Closed-walk bounds for the Γ-matrix Kitaev model on the pendant-spin star lattice, K = (3, 3, 2)

Spins 3/2, each with five anticommuting Hermitian matrices Γ that square to 1, sit on the infinite star lattice with one extra site hanging from every site. Its 2D cell has twelve sites (A1 to A6, B1 to B6), and A6(0,−1) is A6 shifted by (0,−1) cells. Each cell's 15 bonds form three symmetry classes:
class 1, K₁ = 3: A1–A2, A1–A4, A2–A4, A3–A5, A3–A6, A5–A6 (making triangles)
class 2, K₂ = 3: A1–A6(0,−1), A2–A3, A4–A5(−1,0) (making dimers)
class 3, K₃ = 2: A1–B3, A2–B1, A3–B2, A4–B4, A5–B5, A6–B6 (to the pendant sites, making dimers)
A site uses a different Γ for each of its bonds in H = Σ K ΓᵢΓⱼ. Bound the ground-state energy per site, e, without assuming a flux sector.

Bounds are rounded outwards (lower ones down, upper ones up). Gaps come from the printed bounds.

Kitaev's mapping turns H into free Majorana fermions with conserved bond signs uᵢⱼ = −uⱼᵢ = ±1. For the best signs, e = −⟨|ε|⟩/2, averaged over the eigenvalues ε of Mᵢⱼ = iKuᵢⱼ. Row sums show |ε| ≤ 11. The moments μₙ = ⟨εⁿ⟩ count closed walks, and odd loops cancel against their reverses. Let w₁, w₂, w₃, w₄, w₅, w₆, w₇ be the mean product of iu around these loops, from −1 (π flux) to 1:
w₁: A1–A2–A3–A5–A4(1,0)–A1(1,0)–A6(1,−1)–A3(1,−1)–A2(1,−1)–A4(1,−1)–A5(0,−1)–A6(0,−1), one dodecagon a cell
w₂: A1–A4–A2–A3–A5–A4(1,0)–A2(1,0)–A1(1,0)–A6(1,−1)–A3(1,−1)–A2(1,−1)–A4(1,−1)–A5(0,−1)–A6(0,−1), six 14-site loops a cell
w₃: A1–A4–A2–A3–A6–A5–A4(1,0)–A1(1,0)–A6(1,−1)–A3(1,−1)–A2(1,−1)–A4(1,−1)–A5(0,−1)–A6(0,−1), six 14-site loops a cell
w₄: A1–A2–A3–A5–A4(1,0)–A2(1,0)–A1(1,0)–A6(1,−1)–A3(1,−1)–A2(1,−1)–A4(1,−1)–A5(0,−1)–A3(0,−1)–A6(0,−1), three 14-site loops a cell
w₅: A1–A4–A2–A3–A6–A5–A4(1,0)–A2(1,0)–A1(1,0)–A6(1,−1)–A3(1,−1)–A2(1,−1)–A1(1,−1)–A4(1,−1)–A5(0,−1)–A6(0,−1), six 16-site loops a cell
w₆: A1–A4–A2–A3–A6–A5–A4(1,0)–A2(1,0)–A1(1,0)–A6(1,−1)–A3(1,−1)–A2(1,−1)–A4(1,−1)–A5(0,−1)–A3(0,−1)–A6(0,−1), six 16-site loops a cell
w₇: A1–A4–A2–A3–A6–A5–A4(1,0)–A1(1,0)–A6(1,−1)–A5(1,−1)–A3(1,−1)–A2(1,−1)–A1(1,−1)–A4(1,−1)–A5(0,−1)–A6(0,−1), three 16-site loops a cell
With ΣK² = 31 at A1 and 4 at B1,
  μ₂ = 35/2
  μ₄ = 1679/2
  μ₆ = 95141/2
  μ₈ = 5752511/2
  μ₁₀ = 360823055/2
  μ₁₂ = 23187187505/2 + 1062882w₁
  μ₁₄ = 1516078534859/2 + 327367656w₁ + 66961566w₂ + 66961566w₃ + 33480783w₄
  μ₁₆ = 100429012055039/2 + 59546901168w₁ + 22192976160w₂ + 22192976160w₃ + 11096488080w₄ + 688747536w₅ + 688747536w₆ + 344373768w₇

Cauchy–Schwarz gives e ≥ −√μ₂/2 ≥ −2.0917. An even polynomial that touches t = |ε| from above at 2 and 15/2 uses more:
  378900 + 119461t² − 2168t⁴ + 16t⁶ − 411540t = (t − 2)²(2t − 15)²(421 + 76t + 4t²) ≥ 0.
Averaging gives 411540⟨|ε|⟩ ≤ 2821119/2 for any flux. So e ≥ −940373/548720 > −1.7138.

For a trial sector, take u = 1 along each bond as listed, but −1 on A4–A5(−1,0), repeated in every cell. Then w₁ = −1, w₂ = 1, w₃ = 1, w₄ = 1, w₅ = −1, w₆ = −1 and w₇ = −1, and this sector has μ₄ = 1679/2 and μ₆ = 95141/2. Hölder's inequality gives e ≤ −√(μ₂³/μ₄)/2 ≤ −1.2633, and polynomials under |ε| of degree 8, 12, 16, 20 and 60 give −1.4063, −1.4691, −1.4992, −1.5171 and −1.5797. An uncertified band sum is −1.5821.

Any even polynomial above |ε| on [0, 11] bounds e from below once every loop is given its worst flux. A linear program picks one of each degree, and Sturm's theorem checks it. The last two columns describe the uncertified optimum.
degree | loop types | e ≥ | relative gap to −1.5797 | touches at t | w₁, w₂, w₃, w₄
2 | 0 | −2.0917 | 32% | 4.2 | –
4 | 0 | −1.9345 | 22% | 3.5, 11.0 | –
6 | 0 | −1.7134 | 8.5% | 2.0, 7.6 | –
8 | 0 | −1.6914 | 7.1% | 1.9, 7.4, 11.0 | –
10 | 0 | −1.6406 | 3.9% | 1.5, 5.7, 8.1 | –
12 | 1 | −1.6339 | 3.4% | 1.4, 5.5, 8.0, 11.0 | −1
14 | 4 | −1.6172 | 2.4% | 1.2, 4.6, 7.1, 8.3 | 1, 1, 1, 1
16 | 7 | −1.6133 | 2.1% | 1.2, 4.3, 6.8, 8.2, 11.0 | 1, 1, 1, 1
18 | 8 | −1.6008 | 1.3% | 1.0, 3.6, 5.9, 7.4, 8.3 | 1, −1, −1, 0.56
20 | 9 | −1.5993 | 1.2% | 1.0, 3.5, 5.7, 7.3, 8.3, 11.0 | 1, −1, −1, 0.64

The best lower bound is the table's entry for degree 20, from a separate polynomial that isn't printed. So −1.5993 ≤ e ≤ −1.5797. The 0.0196 between the bounds is too wide for this energy argument to fix the sign of w₁, w₂ or w₃. Only w₁, w₂ and w₃ were tested in this way.